Anticommuting sets for a compass model in a field on a graph of six sites and nine bonds

Each site has a spin ½ with Pauli matrices X, Y, Z, and a string is a product of these. Enclose the lowest eigenvalue E₀ of
  (a) H = −2X₁X₂ − 2Y₁Y₃ − 2Z₁Z₄ − 2X₂X₃ − 2Y₂Y₄ − 2Z₃Z₄ − 2X₄X₅ − 2Y₄Y₆ − 2Z₅Z₆ − X₁ − X₂ − X₃ − X₄ − X₅ − X₆
  (b) H = −3Z₁Z₂ − 3Y₁Y₃ − 2X₁X₄ − 3Z₂Z₃ − 2X₂X₄ − 2X₃X₄ − 3Z₄Z₅ − 3Y₄Y₆ − 3X₅X₆ − Y₁ − Y₂ − Y₃ − 2Y₄ − Y₅ − Y₆

Bounds are rounded outwards (lower ones down, upper ones up). Percentages come from the rounded numbers as printed.

(a) Giving each term its own lowest eigenvalue, E₀ ≥ −24. These terms anticommute:
  X₁X₂ with Y₁Y₃, Z₁Z₄, Y₂Y₄
  Y₁Y₃ with Z₁Z₄, X₂X₃, Z₃Z₄, X₁, X₃
  Z₁Z₄ with Y₂Y₄, X₄X₅, Y₄Y₆, X₁, X₄
  X₂X₃ with Y₂Y₄, Z₃Z₄
  Y₂Y₄ with Z₃Z₄, X₄X₅, X₂, X₄
  Z₃Z₄ with X₄X₅, Y₄Y₆, X₃, X₄
  X₄X₅ with Y₄Y₆, Z₅Z₆
  Y₄Y₆ with Z₅Z₆, X₄, X₆
  Z₅Z₆ with X₅, X₆
A sum Σ aP of mutually anticommuting strings squares to Σ a², so it is at least −√(Σ a²). Splitting the terms into such groups,
  −2X₁X₂ − 2Y₁Y₃ − 2Z₁Z₄ ≥ −√(4 + 4 + 4) = −2√3
  −2X₂X₃ − 2Z₃Z₄ − 2Y₂Y₄ ≥ −√(4 + 4 + 4) = −2√3
  −2X₄X₅ − 2Z₅Z₆ − 2Y₄Y₆ ≥ −√(4 + 4 + 4) = −2√3
  −X₁ − X₂ − X₃ − X₄ − X₅ − X₆ ≥ −6 (term by term)
and E₀ ≥ −6 − 6√3 ≥ −16.3924.

Putting a = ⟨P⟩ gives Σ⟨P⟩² ≤ 1 on any such set. These inequalities can be added with weights, even where the sets overlap. The weighted sets
  5 × {X₁X₂, Y₁Y₃, Z₁Z₄}
  3 × {Y₁Y₃, Z₁Z₄, X₁}
  3 × {Y₁Y₃, Z₃Z₄, X₃}
  1 × {X₁X₂, Z₁Z₄, Y₂Y₄}
  6 × {X₂X₃, Y₂Y₄, Z₃Z₄}
  1 × {Z₁Z₄, Y₂Y₄, X₄}
  3 × {Y₂Y₄, X₂}
  3 × {Z₅Z₆, X₅}
  1 × {Z₁Z₄, Y₄Y₆, X₄}
  1 × {Z₃Z₄, X₄X₅, Y₄Y₆}
  1 × {Z₃Z₄, Y₄Y₆, X₄}
  5 × {X₄X₅, Y₄Y₆, Z₅Z₆}
  3 × {Y₄Y₆, Z₅Z₆, X₆}
add up to 6⟨X₁X₂⟩² + 11⟨Y₁Y₃⟩² + 11⟨Z₁Z₄⟩² + 6⟨X₂X₃⟩² + 11⟨Y₂Y₄⟩² + 11⟨Z₃Z₄⟩² + 6⟨X₄X₅⟩² + 11⟨Y₄Y₆⟩² + 11⟨Z₅Z₆⟩² + 3⟨X₁⟩² + 3⟨X₂⟩² + 3⟨X₃⟩² + 3⟨X₄⟩² + 3⟨X₅⟩² + 3⟨X₆⟩² ≤ 36. By Cauchy–Schwarz, with each squared coupling divided by its coefficient in that sum,
  ⟨H⟩² ≤ 36·(4/6 + 4/11 + 4/11 + 4/6 + 4/11 + 4/11 + 4/6 + 4/11 + 4/11 + 1/3 + 1/3 + 1/3 + 1/3 + 1/3 + 1/3) = 2448/11,
so E₀ ≥ −14.9180.

For an upper bound, start from the state with X₁ = X₂ = X₃ = X₄ = X₅ = X₆ = 1. With c = cos θ and s = sin θ, U = exp(iθG/2) has U†PU = cP + i·sPG if P anticommutes with G. Apply U in turn for
  G = Y₅Z₆, c₁ = 15/17, s₁ = 8/17
  G = Z₄Y₆, c₂ = 12/13, s₂ = −5/13
  G = Y₁Z₃, c₃ = 24/25, s₃ = −7/25
  G = Y₁Z₄, c₄ = 24/25, s₄ = 7/25
Only products of the fixed strings have nonzero means in the starting state, so ⟨X₁X₂⟩ = ⟨X₁⟩ = c₃c₄ = 576/625, ⟨Y₁Y₃⟩ = −s₃ = 7/25, ⟨Z₁Z₄⟩ = c₃s₄ = 168/625, ⟨X₂X₃⟩ = ⟨X₃⟩ = c₃ = 24/25, ⟨Y₂Y₄⟩ = ⟨Z₃Z₄⟩ = 0, ⟨X₄X₅⟩ = c₁c₂c₄ = 864/1105, ⟨Y₄Y₆⟩ = −s₂c₄ = 24/65, ⟨Z₅Z₆⟩ = s₁c₂ = 96/221, ⟨X₂⟩ = 1, ⟨X₄⟩ = c₂c₄ = 288/325, ⟨X₅⟩ = c₁ = 15/17, ⟨X₆⟩ = c₁c₂ = 180/221. This gives ⟨H⟩ = −2·(576/625) − 2·(7/25) − 2·(168/625) − 2·(24/25) − 2·(864/1105) − 2·(24/65) − 2·(96/221) − 576/625 − 1 − 24/25 − 288/325 − 15/17 − 180/221 ≤ −13.4964.

Hence −14.9180 ≤ E₀ ≤ −13.4964, a gap of 11% of the trial energy's depth below the spectrum's mean (at 0). Numerically (uncertified) E₀ ≈ −14.0258, so the lower bound has 63% of the slack. In the numerical ground state the sets have Σ⟨P⟩² ≈ 0.94, 0.99, 0.99, 0.94, 0.94, 0.75, 0.99, 0.99, 0.83, 0.72, 0.83, 0.85, 0.98. Equality in the bound would need, among other things, ⟨Y₂Y₄⟩ ≈ 0.44, ⟨Z₁Z₄⟩ ≈ 0.44 and ⟨Z₃Z₄⟩ ≈ 0.44, where that state has 0.26, 0.26 and 0.26.

(b) Term by term, E₀ ≥ −31. These terms anticommute:
  Z₁Z₂ with Y₁Y₃, X₁X₄, X₂X₄, Y₁, Y₂
  Y₁Y₃ with X₁X₄, Z₂Z₃, X₃X₄
  X₁X₄ with Z₄Z₅, Y₄Y₆, Y₁, Y₄
  Z₂Z₃ with X₂X₄, X₃X₄, Y₂, Y₃
  X₂X₄ with Z₄Z₅, Y₄Y₆, Y₂, Y₄
  X₃X₄ with Z₄Z₅, Y₄Y₆, Y₃, Y₄
  Z₄Z₅ with Y₄Y₆, X₅X₆, Y₄, Y₅
  Y₄Y₆ with X₅X₆
  X₅X₆ with Y₅, Y₆
Grouping the terms,
  −3Z₁Z₂ − Y₂ − 2X₂X₄ ≥ −√(9 + 1 + 4) = −√14
  −3Z₂Z₃ − 3Y₁Y₃ − 2X₃X₄ ≥ −√(9 + 9 + 4) = −√22
  −2X₁X₄ − 2Y₄ ≥ −√(4 + 4) = −2√2
  −3Z₄Z₅ − 3X₅X₆ − 3Y₄Y₆ ≥ −√(9 + 9 + 9) = −3√3
  −Y₁ − Y₃ − Y₅ − Y₆ ≥ −4 (term by term)
and E₀ ≥ −4 − 2√2 − 3√3 − √14 − √22 ≥ −20.4567.

The weighted sets
  5 × {Z₁Z₂, Y₁Y₃, X₁X₄}
  3 × {Z₁Z₂, X₁X₄, Y₁}
  1 × {Z₁Z₂, X₂X₄, Y₂}
  2 × {Z₂Z₃, X₂X₄, Y₂}
  3 × {Z₂Z₃, X₃X₄, Y₃}
  4 × {Y₁Y₃, Z₂Z₃, X₃X₄}
  5 × {X₂X₄, Z₄Z₅, Y₄}
  2 × {Z₄Z₅, X₅X₆, Y₅}
  2 × {X₅X₆, Y₆}
  7 × {Z₄Z₅, Y₄Y₆, X₅X₆}
add up to 9⟨Z₁Z₂⟩² + 9⟨Y₁Y₃⟩² + 8⟨X₁X₄⟩² + 9⟨Z₂Z₃⟩² + 8⟨X₂X₄⟩² + 7⟨X₃X₄⟩² + 14⟨Z₄Z₅⟩² + 7⟨Y₄Y₆⟩² + 11⟨X₅X₆⟩² + 3⟨Y₁⟩² + 3⟨Y₂⟩² + 3⟨Y₃⟩² + 5⟨Y₄⟩² + 2⟨Y₅⟩² + 2⟨Y₆⟩² ≤ 34. By Cauchy–Schwarz,
  ⟨H⟩² ≤ 34·(9/9 + 9/9 + 4/8 + 9/9 + 4/8 + 4/7 + 9/14 + 9/7 + 9/11 + 1/3 + 1/3 + 1/3 + 4/5 + 1/2 + 1/2) = 18921/55,
so E₀ ≥ −18.5478.

For an upper bound, take these blocks side by side (unnormalized, with Z = 1 on ↑):
  3|↑↑↑⟩ + i|↑↑↓⟩ + i|↑↓↑⟩ − |↑↓↓⟩ + i|↓↑↑⟩ − |↓↑↓⟩ − |↓↓↑⟩ − 3i|↓↓↓⟩ on sites 1, 2 and 3, with ⟨X₁⟩ = ⟨X₂⟩ = ⟨X₃⟩ = 0, ⟨Y₁⟩ = ⟨Y₂⟩ = ⟨Y₃⟩ = ⟨Y₁Y₃⟩ = ⟨Z₁Z₂⟩ = ⟨Z₂Z₃⟩ = 2/3
  −2i|↑↑↑⟩ + 3|↑↑↓⟩ + 2|↑↓↑⟩ + i|↑↓↓⟩ + |↓↑↑⟩ + 2i|↓↑↓⟩ + 3i|↓↓↑⟩ − 2|↓↓↓⟩ on sites 4, 5 and 6, with ⟨X₄⟩ = 0, ⟨Y₄⟩ = ⟨Y₆⟩ = 8/9, ⟨Y₅⟩ = ⟨Y₄Y₆⟩ = 7/9, ⟨Z₄Z₅⟩ = ⟨X₅X₆⟩ = 4/9
A term's mean is the product of its parts' means in the blocks. This gives ⟨H⟩ = −3·(2/3) − 3·(2/3) − 3·(2/3) − 3·(4/9) − 3·(7/9) − 3·(4/9) − 2/3 − 2/3 − 2/3 − 2·(8/9) − 7/9 − 8/9 = −148/9 ≤ −16.4444.

Hence −18.5478 ≤ E₀ ≤ −16.4444, a gap of 13% of the trial energy's depth below the spectrum's mean (at 0). Numerically E₀ ≈ −16.7738, so the lower bound has 84% of the slack. In the ground state the sets have Σ⟨P⟩² ≈ 0.89, 0.89, 0.86, 0.86, 0.89, 0.89, 0.90, 0.99, 0.97, 0.94. Equality in the bound would need, among other things, ⟨X₃X₄⟩ ≈ 0.52, ⟨X₁X₄⟩ ≈ 0.46 and ⟨X₂X₄⟩ ≈ 0.46, where that state has 0.10, 0.10 and 0.13.